Consistent marginals for the spin-2 XXZ chain

Each site n ∈ ℤ has a spin Sₙ of length 2 (ħ = 1), and

H = Σₙ [SˣₙSˣₙ₊₁ + SʸₙSʸₙ₊₁ + 0.5 SᶻₙSᶻₙ₊₁].

Bound the ground-state energy per site, e, by requiring a cluster's density matrix to look translation invariant.

Gaps and percentages come from the printed, rounded numbers.

On S₁S₂S₃, sharing each term equally among its copies gives

K = (1/2) (Sˣ₁Sˣ₂ + Sʸ₁Sʸ₂ + Sˣ₂Sˣ₃ + Sʸ₂Sʸ₃) + (1/4) (Sᶻ₁Sᶻ₂ + Sᶻ₂Sᶻ₃),

whose translates add up to H. The lowest sectors of K begin at −4.6790 for total Sᶻ = 0 (19 states), −4.563 for ±1 (18) and −4.179 for ±2 (15). The lowest is a root of 4λ³ + 5λ² − 77λ − 60. So e ≥ −4.6790 (bounds are verified and rounded outwards). Averaged over translations, the true state has the same reduced density matrix (marginal) on S₁S₂ and S₂S₃, and minimizing ⟨K⟩ under that condition raises the bound to −4.6285. To see what matters, each row below requires one more operator to have the same mean on all its copies in the cluster. Each was picked for its gain and simplicity, from up to 13 tried at that step.

operator | copies' means in the previous optimal density matrix | e ≥ | part of the full gain so far
(Sᶻₙ)² | 0.82, 1.15, 0.82 | −4.6286 | 99.8%

The multipliers of these conditions add terms that cancel between translates. Rounded, they give the certificate

K′ = 0.5 (Sˣ₁Sˣ₂ + Sʸ₁Sʸ₂) + 0.5 (Sˣ₂Sˣ₃ + Sʸ₂Sʸ₃) + 0.25 Sᶻ₁Sᶻ₂ + 0.25 Sᶻ₂Sᶻ₃ − 0.15 (Sᶻ₁)² + 0.3 (Sᶻ₂)² − 0.15 (Sᶻ₃)².

The lowest sectors of K′ begin at −4.628804 for total Sᶻ = 0, −4.582 for ±1 and −4.416 for ±2. So e ≥ −4.6289. The last row's −4.6286 uses the multipliers before rounding, and the full −4.6285 uses all the conditions, in separate certificates.

On S₁…S₄, equal shares give −4.6034, and equal marginals on S₁S₂S₃ and S₂S₃S₄ give −4.5447.

operator | copies' means in the previous optimal density matrix | e ≥ | part of the full gain so far
SˣₙSˣₙ₊₁ + SʸₙSʸₙ₊₁ | −4.43, −4.03, −4.43 | −4.5543 | 84%
(Sᶻₙ)² | 0.86, 1.08, 1.08, 0.86 | −4.5448 | 99.8%

Rounded, the multipliers of these conditions give

K″ = 0.2 (Sˣ₁Sˣ₂ + Sʸ₁Sʸ₂) + 0.6 (Sˣ₂Sˣ₃ + Sʸ₂Sʸ₃) + 0.2 (Sˣ₃Sˣ₄ + Sʸ₃Sʸ₄) + 0.15 Sᶻ₁Sᶻ₂ + 0.2 Sᶻ₂Sᶻ₃ + 0.15 Sᶻ₃Sᶻ₄ − 0.05 (Sᶻ₁)² + 0.05 (Sᶻ₂)² + 0.05 (Sᶻ₃)² − 0.05 (Sᶻ₄)².

The lowest sectors of K″ begin at −4.54795 for total Sᶻ = 0, −4.516 for ±1 and −4.418 for ±2. So e ≥ −4.5480. The last row's −4.5448 uses the multipliers before rounding, and the full −4.5447 uses all the conditions, in separate certificates.

Matrix-product states of bond dimension χ give e ≤ −4.352 (χ = 2), −4.401 (χ = 4), −4.410 (χ = 8) and −4.411 (χ = 16 to 32). The best product state found has −4.000, so the correlation energy is about 0.411. The table's three lower bounds impose no condition, equal means for the terms of H, and equal marginals. The gap from the third to −4.411 is given relative to the correlation energy.

cluster | states | no condition | terms of H | marginals | gap | time
S₁S₂ | 25 | −5.206 | −5.206 | −5.206 | 193% | 0.08 s
S₁S₂S₃ | 125 | −4.6790 | −4.6790 | −4.6285 | 53% | 0.2 s
S₁…S₄ | 625 | −4.6034 | −4.545 | −4.5447 | 33% | 1 s

Hence −4.5447 ≤ e ≤ −4.411. The lower bound comes from the marginals on S₁…S₄, by a separate certificate that is not printed. On S₁…S₄, operators outside H close 0.2% of the gap left at −4.545.

uncertified mean | optimum on 3 spins | on 4 | trial state
SˣₙSˣₙ₊₁ + SʸₙSʸₙ₊₁ | −4.385 | −4.264 | −4.171
SᶻₙSᶻₙ₊₁ | −0.486 | −0.561 | −0.480
(Sᶻₙ)² | 0.973 | 1.052 | 1.057

The optimum has entropy under 0.01 bits on S₁S₂S₃ but 2.01 on S₁S₂, a drop that no translation-invariant state can have. On S₁…S₄ the drop is 2.1 bits.

With coefficient g on O = SᶻₙSᶻₙ₊₁, equal marginals within S₁S₂S₃ and freshly optimized trial states with χ ≤ 16 give:

g | e ≥ | e ≤ | product state | gap | ⟨O⟩ at the optimum | in the trial state
0.25 | −4.511 | −4.303 | −4.000 | 69% | −0.461 | −0.390
0.5 | −4.6285 | −4.411 | −4.000 | 53% | −0.486 | −0.479
0.75 | −4.754 | −4.548 | −4.000 | 38% | −0.515 | −0.635
1 | −5.001 | −4.757 | −4.000 | 32% | −1.667 | −1.649
1.5 | −6.449 | −6.414 | −6.000 | 8.5% | −3.557 | −3.669